²⁴Ne in Elliott's model with spin–orbit coupling and pairing: Casimir bounds

²⁴Ne is modelled as two protons and six neutrons in the sd shell, a finite basis of six oscillator orbitals, outside ¹⁶O. In MeV,
H = −0.05 Q·Q − Σl·s − 0.4 P,
where Q = Σ √(16π/5) r²Y₂ is Elliott's quadrupole operator within the shell (oscillator length 1), Σl·s is the spin–orbit coupling, and P is isovector pairing, which has the eigenvalue 6 on one fully coherent L = S = 0 pair. Bound the ground-state energy E.

Bounds are rounded outwards (lower ones down, upper ones up). Gaps come from the printed numbers.

E is at least the sum of the terms' separate minima, which group theory bounds. Q·Q = 4C − 3L(L + 1) ≤ 4C, with the SU(3) Casimir C = λ² + μ² + λμ + 3λ + 3μ. The orbital symmetry is a Young diagram of 8 boxes, with at most four columns (for the four spin–isospin states), the first two holding at least 6. Its greatest C comes from giving its rows to orbitals (n_z, n_x, n_y) in an extreme order, with λ = Σ(n_z − n_x) and μ = Σ(n_x − n_y). For [4 2 2],
4·(2,0,0) + 2·(1,1,0) + 2·(1,0,1) = (12, 2, 2), so (λ, μ) = (10, 0) and C = 130.
Another order gives 4·(2,0,0) + 2·(1,1,0) + 2·(0,2,0) = (10, 6, 0), so (λ, μ) = (4, 6) and C = 106.
The best eight of the eleven diagrams are:
diagram | quanta | (λ, μ) | C | −0.2 C
[4 2 2] | (12, 2, 2) | (10, 0) | 130 | −26
[4 2 1 1] | 4·(2,0,0) + 2·(1,1,0) + (1,0,1) + (0,2,0) = (11, 4, 1) | (7, 3) | 109 | −21.8
[3 3 2] | 3·(2,0,0) + 3·(1,1,0) + 2·(1,0,1) = (11, 3, 2) | (8, 1) | 100 | −20
[3 3 1 1] | 3·(2,0,0) + 3·(1,1,0) + (1,0,1) + (0,2,0) = (10, 5, 1) | (5, 4) | 88 | −17.6
[4 1 1 1 1] | 4·(2,0,0) + (1,1,0) + (1,0,1) + (0,2,0) + (0,1,1) = (10, 4, 2) | (6, 2) | 76 | −15.2
[3 2 2 1] | 3·(2,0,0) + 2·(1,1,0) + 2·(1,0,1) + (0,2,0) = (10, 4, 2) | (6, 2) | 76 | −15.2
[3 2 1 1 1] | 3·(2,0,0) + 2·(1,1,0) + (1,0,1) + (0,2,0) + (0,1,1) = (9, 5, 2) | (4, 3) | 58 | −11.6
[2 2 2 2] | 2·(2,0,0) + 2·(1,1,0) + 2·(1,0,1) + 2·(0,2,0) = (8, 6, 2) | (2, 4) | 46 | −9.2

Next, l·s is 1 in d5/2, 0 in s1/2 and −3/2 in d3/2. Filling in that order with protons and with neutrons, Σl·s ≤ [2·1] + [6·1] = 8. The SO(5) quasi-spin Casimir gives P = (8 − v)(22 − v)/8 + [t(t + 1) − T(T + 1)]/2, when v nucleons of isospin t are unpaired. For T ≥ 2, its greatest values are 19 at (v, t, T) = (0, 0, 2), 13 at (2, 1, 2), 12 at (0, 0, 4), 10 at (2, 1, 3) and 9 at (2, 0, 3). Together, E ≥ −26 − 1·8 − 0.4·19 = −41.6 MeV.

The density-matrix conditions DQG (⟨O†O⟩ ≥ 0 for O quadratic in the nucleon operators) and T1, T2 (⟨O†O + OO†⟩ ≥ 0 for cubic O), averaged over isospin with ⟨T²⟩ ≥ 6, treat the terms together. The caps Q·Q ≤ 520, Σl·s ≤ 8 and P ≤ 19 can be added to them. Gaps to the best upper bound are shares of the quadrupole energy's cap, 26 MeV, and the relaxations' means are uncertified.
method | bound | gap | ⟨Q·Q⟩ | ⟨Σl·s⟩ | ⟨P⟩ | time
separate minima | ≥ −41.60 | 44% | – | – | – | –
DQG | ≥ −40.35 | 40% | 630.71 | 1.60 | 18.02 | 80 ms
DQG, caps | ≥ −37.08 | 27% | 520.00 | 4.51 | 16.40 | 80 ms
DQG, T1, T2 | ≥ −32.47 | 9.3% | 505.13 | 2.15 | 12.64 | 0.8 s
DQG, T1, T2, caps | ≥ −32.47 | 9.3% | 505.13 | 2.15 | 12.64 | 0.8 s
Hartree–Fock | ≤ −25.90 | – | 446.44 | 1.58 | 4.99 | 60 ms
diagonalization | ≤ −30.04 | – | 483.06 | 1.71 | 10.45 | 0.2 s

The DQG optimum exceeds Q·Q's cap by 110.71. Adding one cap alone raises its bound to −37.08 for Q·Q, and the others change nothing to these digits. With T1 and T2, the caps add nothing to these digits. In the best trial state, the terms fall short of their caps by 0.05·(520 − 483.06) ≈ 1.85 MeV (Q·Q), 1·(8 − 1.71) ≈ 6.29 MeV (Σl·s) and 0.4·(19 − 10.45) ≈ 3.42 MeV (P). In all, −32.47 ≤ E ≤ −30.04 MeV, with the lower bound from the row for DQG, T1 and T2, whose own certificate isn't printed. Since no other term can pass its cap, the ground state has ⟨Q·Q⟩ ≥ (30.04 − 1·8 − 0.4·19)/0.05 ≥ 288.